# Second-order perturbation theory made rigorous with dressed annihilators: 8 electrons in 6 orbitals of carbon suboxide

Carbon suboxide (C₃O₂, SMILES O=C=C=C=O, with its heavy atoms numbered from the left). It lies along z. Bond lengths in Å: C2–C3, C3–C4 1.27. We keep 8 electrons in 6 localized RHF/6-31G* orbitals, and freeze the other 26. Filled in the mean field: 1 = σ(C2–C3), 2 = σ(C3–C4), 3 = πx(C2–C3–C4), 4 = πy(C2–C3–C4). Empty: 5 = σ*(C2–C3), 6 = σ*(C3–C4).

H = Σ h_pq E_pq + ½ Σ (pq|rs) (E_pq E_rs − δ_qr E_ps), where E_pq = a†_p↑ a_q↑ + a†_p↓ a_q↓. It is defined by these rounded integrals, in units of 5 millihartree, with h_pq = h_qp and (pq|rs) = (qp|rs) = (rs|pq). Any others are zero.
h11 = −876, h22 = −876, h33 = −720, h44 = −720, h55 = −599, h66 = −599, h12 = −12, h15 = 61, h16 = 12, h25 = −12, h26 = −61, h56 = 29
(11|11) = 153, (11|22) = 76, (11|33) = 96, (11|44) = 96, (11|55) = 146, (11|66) = 85, (22|22) = 153, (22|33) = 96, (22|44) = 96, (22|55) = 85, (22|66) = 146, (33|33) = 93, (33|44) = 85, (33|55) = 99, (33|66) = 99, (44|44) = 93, (44|55) = 99, (44|66) = 99, (55|55) = 150, (55|66) = 94, (66|66) = 150
(12|12) = 1, (13|13) = 11, (14|14) = 11, (15|15) = 29, (16|16) = 3, (23|23) = 11, (24|24) = 11, (25|25) = 3, (26|26) = 29, (34|34) = 4, (35|35) = 6, (36|36) = 6, (45|45) = 6, (46|46) = 6, (56|56) = 4
(11|12) = −2, (11|15) = 3, (11|16) = −11, (11|25) = −4, (11|26) = 16, (11|56) = 5, (22|12) = −2, (22|15) = −16, (22|16) = 4, (22|25) = 11, (22|26) = −3, (22|56) = 5, (33|12) = 1, (33|15) = −10, (33|16) = −1, (33|25) = 1, (33|26) = 10, (33|56) = 2, (44|12) = 1, (44|15) = −10, (44|16) = −1, (44|25) = 1, (44|26) = 10, (44|56) = 2, (55|12) = −1, (55|16) = −9, (55|25) = −3, (55|26) = 20, (55|56) = 7, (66|12) = −1, (66|15) = −20, (66|16) = 3, (66|25) = 9, (66|56) = 7
(12|15) = −2, (12|16) = 1, (12|25) = −1, (12|26) = 2, (12|56) = −1, (13|23) = 4, (13|35) = −3, (13|36) = 3, (14|24) = 4, (14|45) = −3, (14|46) = 3, (15|25) = −2, (15|26) = −6, (15|56) = −4, (16|26) = −2, (16|56) = −2, (23|35) = −3, (23|36) = 3, (24|45) = −3, (24|46) = 3, (25|56) = 2, (26|56) = 4, (35|36) = −2, (45|46) = −2

Proved bounds are rounded outwards, and the gaps between them come from the printed numbers. Means, estimates and other approximate numbers below are rounded one at a time, so a list of them can miss its exact total in the last digit, and one that shows as zero may just be small.

The aim is to bound the lowest energy E of 8 electrons from below. The plan, which follows Hastings, is to square operators that annihilate the ground state to first order in the repulsion. Write E12 for E_pq with p = 1 and q = 2, n1 = E11, T12 = E12 + E21, a1 = a_1↑ and |A|² = A†A.

## Normal order about the mean field

The mean-field determinant Φ = |222200⟩ has the energy −3810, which is worked out below. Let i and j run over its filled orbitals and a and b over its empty ones, and count holes and excited electrons by x1 = 2 − n1, x2 = 2 − n2, x3 = 2 − n3, x4 = 2 − n4, x5 = n5 and x6 = n6. Then
H = −3810 + F + V + V† + W,
where V = ½ Σ (ia|jb) E_ai E_bj excites two electrons:
V = 14.5 E51² − 2 E51E52 − 6 E51E62 + 1.5 E61² − 2 E61E62 + 1.5 E52² + 14.5 E62² + 3 E53² − 2 E53E63 + 3 E63² + 3 E54² − 2 E54E64 + 3 E64²
W is the rest of the repulsion, written with operators X_pq (p ≤ q) that give zero on Φ: the de-excitations E_ia, the T_ij and T_ab, and δn_p, which is n_p less its value in Φ. It is Σ (pq|rs) X_pq† X_rs, with a factor ½ on each term in which neither X is a de-excitation. That leaves a one-electron operator F. It is the Fock operator, measured from Φ,
210 x1 + 210 x2 + 99 x3 + 99 x4 + 215 x5 + 215 x6 − 20 T12 − T15 − 3 T16 + 3 T25 + T26 + 61 T56
less the self-repulsion that W gives to a single hole or excited electron, which is ½ Σ_k (ik|kj) or ½ Σ_c (ac|cb), summed over the orbitals on its own side:
F = 122 x1 + 122 x2 + 39.5 x3 + 39.5 x4 + 138 x5 + 138 x6 − 18 T12 − T15 − 3 T16 + 3 T25 + T26 + 54 T56

## A trial state

H is small enough to diagonalize numerically, so we use the ground state and its energy to choose a short trial state, allowing up to seven configurations and 26 determinants in all. For an upper bound, mix these configurations, where |2220↑↓⟩ means a†_1↑ a†_1↓ a†_2↑ a†_2↓ a†_3↑ a†_3↓ a†_5↑ a†_6↓ acting on the vacuum, and so on:
φ1 = |222200⟩
φ2 = |202202⟩ + |022220⟩
φ3 = |222020⟩ + |222002⟩ + |220220⟩ + |220202⟩
φ4 = |↑↑22↓↓⟩ − |↑↓22↓↑⟩ − |↓↑22↑↓⟩ + |↓↓22↑↑⟩
φ5 = |2220↑↓⟩ − |2220↓↑⟩ + |2202↑↓⟩ − |2202↓↑⟩
φ6 = |2↑22↓0⟩ − |2↓22↑0⟩ − |↑2220↓⟩ + |↓2220↑⟩
φ7 = |↑↓2220⟩ − |↓↑2220⟩ + |↑↓2202⟩ − |↓↑2202⟩
The determinant |222200⟩ has the energy −2·876 − 2·876 − 2·720 − 2·720 + 153 + 153 + 93 + 93 + 4·76 + 4·96 + 4·96 + 4·96 + 4·96 + 4·85 − 2·1 − 2·11 − 2·11 − 2·11 − 2·11 − 2·4 = −3810. By the Slater–Condon rules, the lower triangle of ⟨φi|H + 3810|φj⟩ is
φ1: 0
φ2: 58, 1254
φ3: 24, 44, 1980
φ4: 24, 44, 0, 2698
φ5: −8, 0, 496, −16, 1756
φ6: 12, 24, 24, −16, −24, 1380
φ7: 8, −72, −32, 232, 0, −56, 2604
Take ψ = 500 φ1 − 23 φ2 − 6 φ3 − 4 φ4 + 4 φ5 − 4 φ6 − 2 φ7. Then ⟨ψ|H + 3810|ψ⟩ = −833402 and ⟨ψ|ψ⟩ = 251410, so E ≤ −3810 − 833402/251410 ≤ −3813.31.

For comparison, second-order perturbation theory lowers the energy by Σ (ia|jb)(2 (ia|jb) − (ib|ja))/(ε_a + ε_b − ε_i − ε_j). With the diagonal of the Fock matrix as ε, and one term for each set of orbitals, that is 841/850 + 8/850 + 144/850 + 9/850 + 8/850 + 9/850 + 841/850 + 36/628 + 8/628 + 36/628 + 36/628 + 8/628 + 36/628 ≈ 2.44. It is an estimate, and not a bound in either direction.

## Dropping the rest of the repulsion

W gives zero on Φ, so dropping it costs nothing at first order. But it has to be nonnegative, and the factor ½, or the rounding of the integrals, can spoil that. Add a little of some |X|², and pay for that out of F, using |E_ia|² ≤ x_i + x_a, δn_p² ≤ 2 x_p, and T_pq² ≤ 2 x_p + 2 x_q for two filled or two empty orbitals. Where W has some to spare, it can give to F instead, because an integer q has q² ≥ ±q. We tune these amounts numerically for the best bound, together with the weights of the squares in the next section.

Since the δn add up to zero, δn6 can be eliminated, and an exact Cholesky factorization of the coefficients then shows that
W + 0.1 δn3² + 0.1 δn4² + 0.1 δn5² + 0.1 δn6² + 0.4 T12² + 0.1|E15|² + 7.1|E16|² + 7.1|E25|² + 0.1|E26|² + 0.7 T56² − 2.3 δn1² − 2.3 δn2² ≥ 0.
The terms after W are at most 5.7 x1 + 5.7 x2 + 0.2 x3 + 0.2 x4 + 8.8 x5 + 8.8 x6, which comes out of F.

## Dressing the annihilators

To first order the ground state is (1 − ½ Σ t_iajb E_ai E_bj) Φ, for some amplitudes t. To that order it is annihilated by a_a + θ_a and by a_i† + θ_i, where
θ_a = Σ t_iajb a_i E_bj (summed over i, j, b) and θ_i = −Σ t_iajb a_a† E_bj (summed over a, j, b).
Square each of these with a weight w_p, and add its partner w_p |θ_p†|², and the same for spin down. The squares contain w_p x_p, which comes out of F. Their cross terms add up to exactly V + V† if
t_iajb = (ia|jb)/(w_i + w_a + w_j + w_b).
What remains is the anticommutator w_p (θ†θ + θθ†), in which the partner has cancelled the terms with six fermion operators. To bound it, expand θ = Σ c_m m, where each m is a different product of three operators that create holes or excited electrons. Each m†m + mm† is at most 1. If m and m′ have no factor in common, m† anticommutes with m′. If they share one or two factors, their cross terms are at most ½ |c c′| or |c c′| times the number of holes and excited electrons in the spin orbitals that they don't share.

The constants add up to the second-order formula with w_a in place of ε_a and −w_i in place of ε_i, so the weights should be as large as F allows. Its coefficients of x, after paying for W, are (116.3, 116.3, 39.3, 39.3, 129.2, 129.2). There are as many holes as excited electrons, so a chemical potential can move any amount from one side to the other. Only the sums w_i + w_a matter, and the tightest limit is about w3 + w5 ≤ 168.5. It can be worth exceeding a limit, but then the leftover one-electron operator goes negative, and that is paid for below. To avoid that, some must also be kept back for the cross terms, and a term b T_pq between two filled or two empty orbitals needs the amounts kept back from them to have a product of about b² or more. We alternate between tuning and adjusting what is kept back for the cross terms, and stop after three adjustments. Tuning the weights numerically, together with the changes to W, gives
w1 = 114, w2 = 114, w3 = 56, w4 = 56, w5 = 56, w6 = 56
The second-order formula then gives 841/340 + 8/340 + 144/340 + 9/340 + 8/340 + 9/340 + 841/340 + 36/224 + 8/224 + 36/224 + 36/224 + 8/224 + 36/224 ≈ 6.18.
With Σ for the sum over the two spins, and rounding up,
θ1 = −(29/340) a5†E51 + (2/340) a5†E52 + (6/340) a5†E62 − (3/340) a6†E61 + (2/340) a6†E62
114 Σ (θ1†θ1 + θ1θ1†) ≤ 1.84 + 0.26 x1 + 0.32 x2 + 0.32 x5 + 0.36 x6
θ2 = (2/340) a5†E51 − (3/340) a5†E52 + (6/340) a6†E51 + (2/340) a6†E61 − (29/340) a6†E62
114 Σ (θ2†θ2 + θ2θ2†) ≤ 1.84 + 0.32 x1 + 0.26 x2 + 0.36 x5 + 0.32 x6
θ3 = −(6/224) a5†E53 + (2/224) a5†E63 + (2/224) a6†E53 − (6/224) a6†E63
56 Σ (θ3†θ3 + θ3θ3†) ≤ 0.18 + 0.1 x5 + 0.1 x6
θ4 = −(6/224) a5†E54 + (2/224) a5†E64 + (2/224) a6†E54 − (6/224) a6†E64
56 Σ (θ4†θ4 + θ4θ4†) ≤ 0.18 + 0.1 x5 + 0.1 x6
θ5 = (29/340) a1E51 − (2/340) a1E52 − (6/340) a1E62 − (2/340) a2E51 + (3/340) a2E52 + (6/224) a3E53 − (2/224) a3E63 + (6/224) a4E54 − (2/224) a4E64
56 Σ (θ5†θ5 + θ5θ5†) ≤ 1.08 + 0.49 x1 + 0.28 x2 + 0.22 x3 + 0.22 x4 + 0.14 x5 + 0.15 x6
θ6 = (3/340) a1E61 − (2/340) a1E62 − (6/340) a2E51 − (2/340) a2E61 + (29/340) a2E62 − (2/224) a3E53 + (6/224) a3E63 − (2/224) a4E54 + (6/224) a4E64
56 Σ (θ6†θ6 + θ6θ6†) ≤ 1.08 + 0.28 x1 + 0.49 x2 + 0.22 x3 + 0.22 x4 + 0.15 x5 + 0.14 x6

Subtracting all this leaves the one-electron operator
0.95 x1 + 0.95 x2 − 17.14 x3 − 17.14 x4 + 72.03 x5 + 72.03 x6 − 18 T12 − T15 − 3 T16 + 3 T25 + T26 + 54 T56
It is zero in Φ. Filling the lowest eigenvectors of its matrix, with their eigenvalues bounded in exact arithmetic, shows that it is never below −0.51. Hence
E ≥ −3810 − 1.84 − 1.84 − 0.18 − 0.18 − 1.08 − 1.08 − 0.51 = −3816.71

The lower bound is at most 3.40 below the upper bound. Evaluating each nonnegative part in ψ shows where that slack lies.

| part | slack |
| --- | --- |
| the squares of the dressed operators | 1.48 |
| their partners | 0.01 |
| the bounds on the anticommutators | 0.05 |
| the dropped W, and the bounds on the terms added to it | 0.86 |
| the leftover one-electron operator | 0.99 |
| rounding of the total and of the rows above | 0.01 |

We also tried keeping parts of |E15|² and |E26|² back from W and dressing them too, but tuning showed that little or nothing is worth keeping, so we stay with the simpler proof. For such a try we roughly estimate each de-excitation's gain, and take up to four, in the order of their orbitals, from those whose estimates are over 8% of the largest.

## Result

So −3816.71 ≤ E ≤ −3813.31 is proved for this Hamiltonian. The window is 3.40 wide (about 17 millihartree), against the 3.31 by which the upper bound lies below the mean-field determinant. Diagonalizing in floating point gives E ≈ −3813.40, which isn't part of the proof.

# The same method for 8 electrons in 6 orbitals of carbon suboxide with its C2–C3 and C3–C4 bonds stretched to 1.50 Å

Carbon suboxide (C₃O₂, SMILES O=C=C=C=O, with its heavy atoms numbered from the left), with its C2–C3 and C3–C4 bonds stretched from 1.27 to 1.50 Å. It lies along z. We keep 8 electrons in 6 localized RHF/6-31G* orbitals, and freeze the other 26. Filled in the mean field: 1 = σ(C2–C3), 2 = σ(C3–C4), 3 = πx(C2–C3–C4), 4 = πy(C2–C3–C4). Empty: 5 = σ*(C2–C3), 6 = σ*(C3–C4).

H = Σ h_pq E_pq + ½ Σ (pq|rs) (E_pq E_rs − δ_qr E_ps), where E_pq = a†_p↑ a_q↑ + a†_p↓ a_q↓. It is defined by these rounded integrals, in units of 5 millihartree, with h_pq = h_qp and (pq|rs) = (qp|rs) = (rs|pq). Any others are zero.
h11 = −777, h22 = −777, h33 = −652, h44 = −652, h55 = −618, h66 = −618, h12 = −18, h15 = 64, h16 = 7, h25 = −7, h26 = −64, h56 = 15
(11|11) = 137, (11|22) = 65, (11|33) = 87, (11|44) = 87, (11|55) = 133, (11|66) = 75, (22|22) = 137, (22|33) = 87, (22|44) = 87, (22|55) = 75, (22|66) = 133, (33|33) = 87, (33|44) = 80, (33|55) = 92, (33|66) = 92, (44|44) = 87, (44|55) = 92, (44|66) = 92, (55|55) = 140, (55|66) = 86, (66|66) = 140
(12|12) = 1, (13|13) = 9, (14|14) = 9, (15|15) = 31, (16|16) = 3, (23|23) = 9, (24|24) = 9, (25|25) = 3, (26|26) = 31, (34|34) = 3, (35|35) = 6, (36|36) = 6, (45|45) = 6, (46|46) = 6, (56|56) = 3
(11|12) = −1, (11|15) = 4, (11|16) = −10, (11|25) = −6, (11|26) = 15, (11|56) = 4, (22|12) = −1, (22|15) = −15, (22|16) = 6, (22|25) = 10, (22|26) = −4, (22|56) = 4, (33|12) = 2, (33|15) = −11, (33|26) = 11, (33|56) = 3, (44|12) = 2, (44|15) = −11, (44|26) = 11, (44|56) = 3, (55|15) = −3, (55|16) = −9, (55|25) = −5, (55|26) = 19, (55|56) = 6, (66|15) = −19, (66|16) = 5, (66|25) = 9, (66|26) = 3, (66|56) = 6
(12|15) = −4, (12|26) = 4, (13|23) = 4, (13|35) = −3, (13|36) = 3, (14|24) = 4, (14|45) = −3, (14|46) = 3, (15|16) = −1, (15|25) = −2, (15|26) = −6, (15|56) = −4, (16|25) = 1, (16|26) = −2, (16|56) = −1, (23|35) = −3, (23|36) = 3, (24|45) = −3, (24|46) = 3, (25|26) = −1, (25|56) = 1, (26|56) = 4, (35|36) = −2, (45|46) = −2

The aim is to bound the lowest energy E of 8 electrons from below.

## Normal order about the mean field

The mean-field determinant Φ = |222200⟩ has the energy −3376, which is worked out below. Let i and j run over its filled orbitals and a and b over its empty ones, and count holes and excited electrons by x1 = 2 − n1, x2 = 2 − n2, x3 = 2 − n3, x4 = 2 − n4, x5 = n5 and x6 = n6. Then
H = −3376 + F + V + V† + W,
where V = ½ Σ (ia|jb) E_ai E_bj excites two electrons:
V = 15.5 E51² − E51E61 − 2 E51E52 − 6 E51E62 + 1.5 E61² + E61E52 − 2 E61E62 + 1.5 E52² − E52E62 + 15.5 E62² + 3 E53² − 2 E53E63 + 3 E63² + 3 E54² − 2 E54E64 + 3 E64²
W is the rest of the repulsion, written with operators X_pq (p ≤ q) that give zero on Φ: the de-excitations E_ia, the T_ij and T_ab, and δn_p, which is n_p less its value in Φ. That leaves a one-electron operator F. It is the Fock operator, measured from Φ,
181 x1 + 181 x2 + 78 x3 + 78 x4 + 120 x5 + 120 x6 − 20 T12 − T16 + T25 + 49 T56
less the self-repulsion that W gives to a single hole or excited electron, which is ½ Σ_k (ik|kj) or ½ Σ_c (ac|cb), summed over the orbitals on its own side:
F = 103 x1 + 103 x2 + 24 x3 + 24 x4 + 48.5 x5 + 48.5 x6 − 17 T12 − T16 + T25 + 43 T56

## A trial state

H is small enough to diagonalize numerically, so we use the ground state and its energy to choose a short trial state, allowing up to seven configurations and 26 determinants in all. For an upper bound, mix these configurations, where |2220↑↓⟩ means a†_1↑ a†_1↓ a†_2↑ a†_2↓ a†_3↑ a†_3↓ a†_5↑ a†_6↓ acting on the vacuum, and so on:
φ1 = |222200⟩
φ2 = |202202⟩ + |022220⟩
φ3 = |222020⟩ + |222002⟩ + |220220⟩ + |220202⟩
φ4 = |2220↑↓⟩ − |2220↓↑⟩ + |2202↑↓⟩ − |2202↓↑⟩
φ5 = 2|↑↑22↓↓⟩ − |↑↓22↑↓⟩ − |↑↓22↓↑⟩ − |↓↑22↑↓⟩ − |↓↑22↓↑⟩ + 2|↓↓22↑↑⟩
φ6 = |2022↑↓⟩ − |2022↓↑⟩ + |0222↑↓⟩ − |0222↓↑⟩
φ7 = |↑↓2220⟩ − |↓↑2220⟩ + |↑↓2202⟩ − |↓↑2202⟩
The determinant |222200⟩ has the energy −2·777 − 2·777 − 2·652 − 2·652 + 137 + 137 + 87 + 87 + 4·65 + 4·87 + 4·87 + 4·87 + 4·87 + 4·80 − 2·1 − 2·9 − 2·9 − 2·9 − 2·9 − 2·3 = −3376. By the Slater–Condon rules, the lower triangle of ⟨φi|H + 3376|φj⟩ is
φ1: 0
φ2: 62, 818
φ3: 24, 36, 1092
φ4: −8, 0, 376, 876
φ5: 42, 72, 0, 0, 5220
φ6: −4, 184, 0, 72, 0, 1788
φ7: 8, −68, −32, 0, 0, 20, 1716
Take ψ = 500 φ1 − 38 φ2 − 13 φ3 + 9 φ4 − 3 φ5 + 5 φ6 − 4 φ7. Then ⟨ψ|H + 3376|ψ⟩ = −1486408 and ⟨ψ|ψ⟩ = 254160, so E ≤ −3376 − 1486408/254160 ≤ −3381.84.

For comparison, second-order perturbation theory lowers the energy by Σ (ia|jb)(2 (ia|jb) − (ib|ja))/(ε_a + ε_b − ε_i − ε_j). With the diagonal of the Fock matrix as ε, and one term for each set of orbitals, that is 961/602 + 2/602 + 8/602 + 172/602 + 9/602 + 8/602 + 9/602 + 2/602 + 961/602 + 36/396 + 8/396 + 36/396 + 36/396 + 8/396 + 36/396 ≈ 3.95.

## Dropping the rest of the repulsion

W gives zero on Φ, so dropping it costs nothing at first order. But it has to be nonnegative, and the factor ½, or the rounding of the integrals, can spoil that. Here T12² has the coefficient 0.5, |E15|² has 31 and each of their cross terms −4, whose square is more than the product. Add a little of some |X|², and pay for that out of F, using |E_ia|² ≤ x_i + x_a, δn_p² ≤ 2 x_p, and T_pq² ≤ 2 x_p + 2 x_q for two filled or two empty orbitals. Where W has some to spare, it can give to F instead, because an integer q has q² ≥ ±q.

Since the δn add up to zero, δn6 can be eliminated, and an exact Cholesky factorization of the coefficients then shows that
W + 1.7 δn1² + 1.7 δn2² + 1.7 T12² + 6.1|E16|² + 6.1|E25|² + 1.1 T56² − 3.4 δn3² − 3.4 δn4² − 1.5 δn5² − 1.5 δn6² ≥ 0.
The terms after W are at most 12.9 x1 + 12.9 x2 − 3.4 x3 − 3.4 x4 + 6.8 x5 + 6.8 x6, which comes out of F.

## Dressing the annihilators

The constants add up to the second-order formula with w_a in place of ε_a and −w_i in place of ε_i, so the weights should be as large as F allows. Its coefficients of x, after paying for W, are (90.1, 90.1, 27.4, 27.4, 41.7, 41.7). Only the sums w_i + w_a matter, and the tightest limit is about w3 + w5 ≤ 69.1. It can be worth exceeding a limit, but then the leftover one-electron operator goes negative, and that is paid for below. Tuning the weights numerically, together with the changes to W, gives
w1 = 52, w2 = 52, w3 = 9.7, w4 = 9.7, w5 = 9.7, w6 = 9.7
The second-order formula then gives 961/123.4 + 2/123.4 + 8/123.4 + 172/123.4 + 9/123.4 + 8/123.4 + 9/123.4 + 2/123.4 + 961/123.4 + 36/38.8 + 8/38.8 + 36/38.8 + 36/38.8 + 8/38.8 + 36/38.8 ≈ 21.40.
With Σ for the sum over the two spins, and rounding up,
θ1 = −(31/123.4) a5†E51 + (1/123.4) a5†E61 + (2/123.4) a5†E52 + (6/123.4) a5†E62 + (1/123.4) a6†E51 − (3/123.4) a6†E61 − (1/123.4) a6†E52 + (2/123.4) a6†E62
52 Σ (θ1†θ1 + θ1θ1†) ≤ 7.29 + 1.11 x1 + 1.37 x2 + 1.61 x5 + 1.73 x6
θ2 = (2/123.4) a5†E51 − (1/123.4) a5†E61 − (3/123.4) a5†E52 + (1/123.4) a5†E62 + (6/123.4) a6†E51 + (2/123.4) a6†E61 + (1/123.4) a6†E52 − (31/123.4) a6†E62
52 Σ (θ2†θ2 + θ2θ2†) ≤ 7.29 + 1.37 x1 + 1.11 x2 + 1.73 x5 + 1.61 x6
θ3 = −(6/38.8) a5†E53 + (2/38.8) a5†E63 + (2/38.8) a6†E53 − (6/38.8) a6†E63
9.7 Σ (θ3†θ3 + θ3θ3†) ≤ 1.04 + 0.57 x5 + 0.57 x6
θ4 = −(6/38.8) a5†E54 + (2/38.8) a5†E64 + (2/38.8) a6†E54 − (6/38.8) a6†E64
9.7 Σ (θ4†θ4 + θ4θ4†) ≤ 1.04 + 0.57 x5 + 0.57 x6
θ5 = (31/123.4) a1E51 − (1/123.4) a1E61 − (2/123.4) a1E52 − (6/123.4) a1E62 − (2/123.4) a2E51 + (1/123.4) a2E61 + (3/123.4) a2E52 − (1/123.4) a2E62 + (6/38.8) a3E53 − (2/38.8) a3E63 + (6/38.8) a4E54 − (2/38.8) a4E64
9.7 Σ (θ5†θ5 + θ5θ5†) ≤ 2.39 + 1.18 x1 + 0.52 x2 + 0.76 x3 + 0.76 x4 + 0.35 x5 + 0.39 x6
θ6 = −(1/123.4) a1E51 + (3/123.4) a1E61 + (1/123.4) a1E52 − (2/123.4) a1E62 − (6/123.4) a2E51 − (2/123.4) a2E61 − (1/123.4) a2E52 + (31/123.4) a2E62 − (2/38.8) a3E53 + (6/38.8) a3E63 − (2/38.8) a4E54 + (6/38.8) a4E64
9.7 Σ (θ6†θ6 + θ6θ6†) ≤ 2.39 + 0.52 x1 + 1.18 x2 + 0.76 x3 + 0.76 x4 + 0.39 x5 + 0.35 x6

Subtracting all this leaves the one-electron operator
33.92 x1 + 33.92 x2 + 16.18 x3 + 16.18 x4 + 26.78 x5 + 26.78 x6 − 17 T12 − T16 + T25 + 43 T56
It is zero in Φ. Filling the lowest eigenvectors of its matrix, with their eigenvalues bounded in exact arithmetic, shows that it is never below −0.11. Hence
E ≥ −3376 − 7.29 − 7.29 − 1.04 − 1.04 − 2.39 − 2.39 − 0.11 = −3397.55

The lower bound is at most 15.71 below the upper bound.

| part | slack |
| --- | --- |
| the squares of the dressed operators | 11.40 |
| their partners | 0.13 |
| the bounds on the anticommutators | 0.40 |
| the dropped W, and the bounds on the terms added to it | 2.47 |
| the leftover one-electron operator | 1.30 |
| rounding of the total and of the rows above | 0.01 |

We also tried keeping parts of |E15|², |E26|², |E35|² and |E36|² back from W and dressing them too, but that raised the bound by only about 0.57, so we stay with the simpler proof.

## Result

So −3397.55 ≤ E ≤ −3381.84 is proved for this Hamiltonian. The window is 15.71 wide (about 79 millihartree), against the 5.84 by which the upper bound lies below the mean-field determinant. Diagonalizing in floating point gives E ≈ −3381.95, which isn't part of the proof.

# The same method for 8 electrons in 6 orbitals of maleimide

Maleimide (C₄H₃NO₂, SMILES O=C1C=CC(=O)N1, with its heavy atoms numbered from the left). It lies in the yz plane. Bond lengths in Å: O1–C2 1.20; C2–N 1.38. We keep 8 electrons in 6 localized RHF/6-31G orbitals, and freeze the other 42. Filled in the mean field: 1 = σ(O1–C2), 2 = σ(C2–N), 3 = p(O1), 4 = px(N). Empty: 5 = σ*(C2–N), 6 = σ*(O1–C2).

H = Σ h_pq E_pq + ½ Σ (pq|rs) (E_pq E_rs − δ_qr E_ps), where E_pq = a†_p↑ a_q↑ + a†_p↓ a_q↓. It is defined by these rounded integrals, in units of 10 millihartree, with h_pq = h_qp and (pq|rs) = (qp|rs) = (rs|pq). Any others are zero.
h11 = −480, h22 = −422, h33 = −359, h44 = −318, h55 = −313, h66 = −312, h12 = −9, h13 = 7, h15 = −4, h16 = −16, h23 = 9, h25 = −3, h26 = 5, h35 = 1, h36 = −3, h56 = 14
(11|11) = 90, (11|22) = 40, (11|33) = 66, (11|44) = 28, (11|55) = 47, (11|66) = 77, (22|22) = 78, (22|33) = 30, (22|44) = 55, (22|55) = 69, (22|66) = 42, (33|33) = 74, (33|44) = 23, (33|55) = 35, (33|66) = 60, (44|44) = 59, (44|55) = 50, (44|66) = 29, (55|55) = 68, (55|66) = 48, (66|66) = 72
(12|12) = 1, (13|13) = 7, (15|15) = 2, (16|16) = 18, (24|24) = 5, (25|25) = 17, (26|26) = 2, (35|35) = 3, (36|36) = 3, (45|45) = 2, (56|56) = 3
(11|15) = −2, (11|16) = 9, (11|23) = −3, (11|25) = 10, (11|26) = −3, (11|35) = 3, (11|56) = −1, (22|12) = 1, (22|13) = −2, (22|15) = 3, (22|16) = −7, (22|23) = 1, (22|25) = −5, (22|26) = 2, (22|35) = −6, (22|36) = 1, (22|56) = −2, (33|15) = −1, (33|16) = 16, (33|23) = −1, (33|25) = 5, (33|26) = −2, (33|35) = 8, (33|56) = −1, (44|13) = −1, (44|15) = 2, (44|16) = −3, (44|23) = 2, (44|25) = −11, (44|26) = 1, (44|35) = −4, (44|36) = 1, (44|56) = −2, (55|12) = 1, (55|13) = −1, (55|15) = 2, (55|16) = −8, (55|25) = −1, (55|26) = 1, (55|35) = −5, (55|36) = 1, (55|56) = −1, (66|15) = −1, (66|16) = 6, (66|23) = −2, (66|25) = 10, (66|26) = −2, (66|35) = 3
(12|13) = −1, (12|15) = 1, (12|16) = −1, (12|25) = 1, (12|26) = −1, (12|56) = −1, (13|15) = −1, (13|26) = 1, (13|36) = 3, (13|56) = 2, (15|16) = −1, (15|26) = −1, (15|36) = 1, (15|56) = −2, (16|25) = −3, (16|26) = −1, (16|35) = 5, (16|56) = −1, (23|25) = −2, (24|45) = −2, (25|26) = −1, (25|35) = 1, (25|56) = 1, (26|56) = 2

The aim is to bound the lowest energy E of 8 electrons from below.

## Normal order about the mean field

The mean-field determinant Φ = |222200⟩ has the energy −1915, which is worked out below. Let i and j run over its filled orbitals and a and b over its empty ones, and count holes and excited electrons by x1 = 2 − n1, x2 = 2 − n2, x3 = 2 − n3, x4 = 2 − n4, x5 = n5 and x6 = n6. Then
H = −1915 + F + V + V† + W,
where V = ½ Σ (ia|jb) E_ai E_bj excites two electrons:
V = E51² − E51E61 − E51E62 + E51E63 + 9 E61² − 3 E61E52 − E61E62 + 5 E61E53 + 8.5 E52² − E52E62 + E52E53 + E62² + 1.5 E53² + 1.5 E63² + E54²
W is the rest of the repulsion, written with operators X_pq (p ≤ q) that give zero on Φ: the de-excitations E_ia, the T_ij and T_ab, and δn_p, which is n_p less its value in Φ. That leaves a one-electron operator F. It is the Fock operator, measured from Φ,
130 x1 + 100 x2 + 54 x3 + 52 x4 + 65 x5 + 81 x6 − 8 T12 + T13 + T15 + 3 T16 + 8 T23 + T25 − 2 T35 + T36 + 4 T56
less the self-repulsion that W gives to a single hole or excited electron, which is ½ Σ_k (ik|kj) or ½ Σ_c (ac|cb), summed over the orbitals on its own side:
F = 81 x1 + 58 x2 + 13.5 x3 + 20 x4 + 29.5 x5 + 43.5 x6 − 7.5 T12 + T13 + T15 + 3 T16 + 7.5 T23 + T25 − 2 T35 + T36 + 4.5 T56

## A trial state

H is small enough to diagonalize numerically, so we use the ground state and its energy to choose a short trial state, allowing up to seven configurations and 26 determinants in all. For an upper bound, mix these configurations, where |↑2220↓⟩ means a†_1↑ a†_2↑ a†_2↓ a†_3↑ a†_3↓ a†_4↑ a†_4↓ a†_6↓ acting on the vacuum, and so on:
φ1 = |222200⟩
φ2 = |202220⟩
φ3 = |022202⟩
φ4 = |↑2↑2↓↓⟩ − |↑2↓2↑↓⟩ − |↓2↑2↓↑⟩ + |↓2↓2↑↑⟩
φ5 = |↑2220↓⟩ − |↓2220↑⟩
φ6 = |↑↑22↓↓⟩ − 2|↑↓22↑↓⟩ + |↑↓22↓↑⟩ + |↓↑22↑↓⟩ − 2|↓↑22↓↑⟩ + |↓↓22↑↑⟩
φ7 = |22↑2↓0⟩ − |22↓2↑0⟩
The determinant |222200⟩ has the energy −2·480 − 2·422 − 2·359 − 2·318 + 90 + 78 + 74 + 59 + 4·40 + 4·66 + 4·28 + 4·30 + 4·55 + 4·23 − 2·1 − 2·7 − 2·5 = −1915. By the Slater–Condon rules, the lower triangle of ⟨φi|H + 1915|φj⟩ is
φ1: 0
φ2: 17, 234
φ3: 18, 0, 312
φ4: 18, 0, 16, 1058
φ5: 6, 0, 0, −10, 340
φ6: −18, −12, −12, −42, 6, 3402
φ7: −4, 4, 0, −74, 16, 0, 180
Take ψ = 200 φ1 − 14 φ2 − 11 φ3 − 3 φ4 − 4 φ5 + φ6 + 4 φ7. Then ⟨ψ|H + 1915|ψ⟩ = −111904 and ⟨ψ|ψ⟩ = 40429, so E ≤ −1915 − 111904/40429 ≤ −1917.76.

For comparison, second-order perturbation theory lowers the energy by Σ (ia|jb)(2 (ia|jb) − (ib|ja))/(ε_a + ε_b − ε_i − ε_j). With the diagonal of the Fock matrix as ε, and one term for each set of orbitals, that is 4/390 + 2/406 + 28/376 + 84/330 + 324/422 + 2/392 + 289/330 + 2/346 + 2/284 + 4/362 + 9/238 + 9/270 + 4/234 ≈ 2.10.

## Dropping the rest of the repulsion

W gives zero on Φ, so dropping it costs nothing at first order. But it has to be nonnegative, and the factor ½, or the rounding of the integrals, can spoil that. Here |E15|² has the coefficient 2, T56² has 1.5 and each of their cross terms −2, whose square is more than the product. Add a little of some |X|², and pay for that out of F, using |E_ia|² ≤ x_i + x_a, δn_p² ≤ 2 x_p, and T_pq² ≤ 2 x_p + 2 x_q for two filled or two empty orbitals. Where W has some to spare, it can give to F instead, because an integer q has q² ≥ ±q.

Since the δn add up to zero, δn6 can be eliminated, and an exact Cholesky factorization of the coefficients then shows that
W + 8 δn4² + 0.2 δn5² + 1.8 δn6² + 0.4 T12² + 2.4|E15|² + 13|E16|² + 0.6 T23² + 3|E25|² + 4|E26|² + 6.4|E35|² + 1.4|E36|² + 0.2 T56² − 2.1 δn1² − 2.2 δn2² ≥ 0.
The terms after W are at most 14.1 x1 + 6.8 x2 + 9 x3 + 16 x4 + 12.6 x5 + 22.4 x6, which comes out of F.

## Dressing the annihilators

The constants add up to the second-order formula with w_a in place of ε_a and −w_i in place of ε_i, so the weights should be as large as F allows. Its coefficients of x, after paying for W, are (66.9, 51.2, 4.5, 4, 16.9, 21.1). Only the sums w_i + w_a matter, and the tightest limit is about w4 + w5 ≤ 20.9. It can be worth exceeding a limit, but then the leftover one-electron operator goes negative, and that is paid for below. Tuning the weights numerically, together with the changes to W, gives
w1 = 63, w2 = 46, w3 = 2.4, w4 = 12, w5 = 2.4, w6 = 4.8
The second-order formula then gives 4/130.8 + 2/133.2 + 28/116.2 + 84/72.6 + 324/135.6 + 2/118.6 + 289/96.8 + 2/99.2 + 2/53.2 + 4/101.6 + 9/9.6 + 9/14.4 + 4/28.8 ≈ 8.63.
With Σ for the sum over the two spins, and rounding up,
θ1 = −(2/130.8) a5†E51 + (1/133.2) a5†E61 + (1/116.2) a5†E62 − (1/72.6) a5†E63 + (1/133.2) a6†E51 − (18/135.6) a6†E61 + (3/116.2) a6†E52 + (1/118.6) a6†E62 − (5/72.6) a6†E53
63 Σ (θ1†θ1 + θ1θ1†) ≤ 3.41 + 1.05 x1 + 0.71 x2 + 1.32 x3 + 1.76 x5 + 1.43 x6
θ2 = (3/116.2) a5†E61 − (17/96.8) a5†E52 + (1/99.2) a5†E62 − (1/53.2) a5†E53 + (1/116.2) a6†E51 + (1/118.6) a6†E61 + (1/99.2) a6†E52 − (2/101.6) a6†E62
46 Σ (θ2†θ2 + θ2θ2†) ≤ 3.03 + 0.33 x1 + 0.43 x2 + 0.19 x3 + 0.66 x5 + 0.67 x6
θ3 = −(5/72.6) a5†E61 − (1/53.2) a5†E52 − (3/9.6) a5†E53 − (1/72.6) a6†E51 − (3/14.4) a6†E63
2.4 Σ (θ3†θ3 + θ3θ3†) ≤ 0.72 + 0.11 x1 + 0.02 x2 + 0.11 x3 + 0.25 x5 + 0.26 x6
θ4 = −(2/28.8) a5†E54
12 Σ (θ4†θ4 + θ4θ4†) ≤ 0.12
θ5 = (2/130.8) a1E51 − (1/133.2) a1E61 − (1/116.2) a1E62 + (1/72.6) a1E63 − (3/116.2) a2E61 + (17/96.8) a2E52 − (1/99.2) a2E62 + (1/53.2) a2E53 + (5/72.6) a3E61 + (1/53.2) a3E52 + (3/9.6) a3E53 + (2/28.8) a4E54
2.4 Σ (θ5†θ5 + θ5θ5†) ≤ 0.69 + 0.12 x1 + 0.25 x2 + 0.32 x3 + 0.1 x4 + 0.08 x5 + 0.1 x6
θ6 = −(1/133.2) a1E51 + (18/135.6) a1E61 − (3/116.2) a1E52 − (1/118.6) a1E62 + (5/72.6) a1E53 − (1/116.2) a2E51 − (1/118.6) a2E61 − (1/99.2) a2E52 + (2/101.6) a2E62 + (1/72.6) a3E51 + (3/14.4) a3E63
4.8 Σ (θ6†θ6 + θ6θ6†) ≤ 0.68 + 0.33 x1 + 0.11 x2 + 0.34 x3 + 0.19 x5 + 0.15 x6

Subtracting all this leaves the one-electron operator
1.96 x1 + 3.68 x2 − 0.18 x3 − 8.1 x4 + 11.56 x5 + 13.69 x6 − 7.5 T12 + T13 + T15 + 3 T16 + 7.5 T23 + T25 − 2 T35 + T36 + 4.5 T56
It is zero in Φ. Filling the lowest eigenvectors of its matrix, with their eigenvalues bounded in exact arithmetic, shows that it is never below −2.52. Hence
E ≥ −1915 − 3.41 − 3.03 − 0.72 − 0.12 − 0.69 − 0.68 − 2.52 = −1926.17

The lower bound is at most 8.41 below the upper bound.

| part | slack |
| --- | --- |
| the squares of the dressed operators | 4.58 |
| their partners | 0.03 |
| the bounds on the anticommutators | 0.13 |
| the dropped W, and the bounds on the terms added to it | 1.23 |
| the leftover one-electron operator | 2.43 |
| rounding of the total and of the rows above | 0.01 |

We also tried keeping parts of |E16|², |E25|², |E35|² and |E36|² back from W and dressing them too, but tuning showed that little or nothing is worth keeping, so we stay with the simpler proof.

## Result

So −1926.17 ≤ E ≤ −1917.76 is proved for this Hamiltonian. The window is 8.41 wide (about 84 millihartree), against the 2.76 by which the upper bound lies below the mean-field determinant. Diagonalizing in floating point gives E ≈ −1918.01, which isn't part of the proof.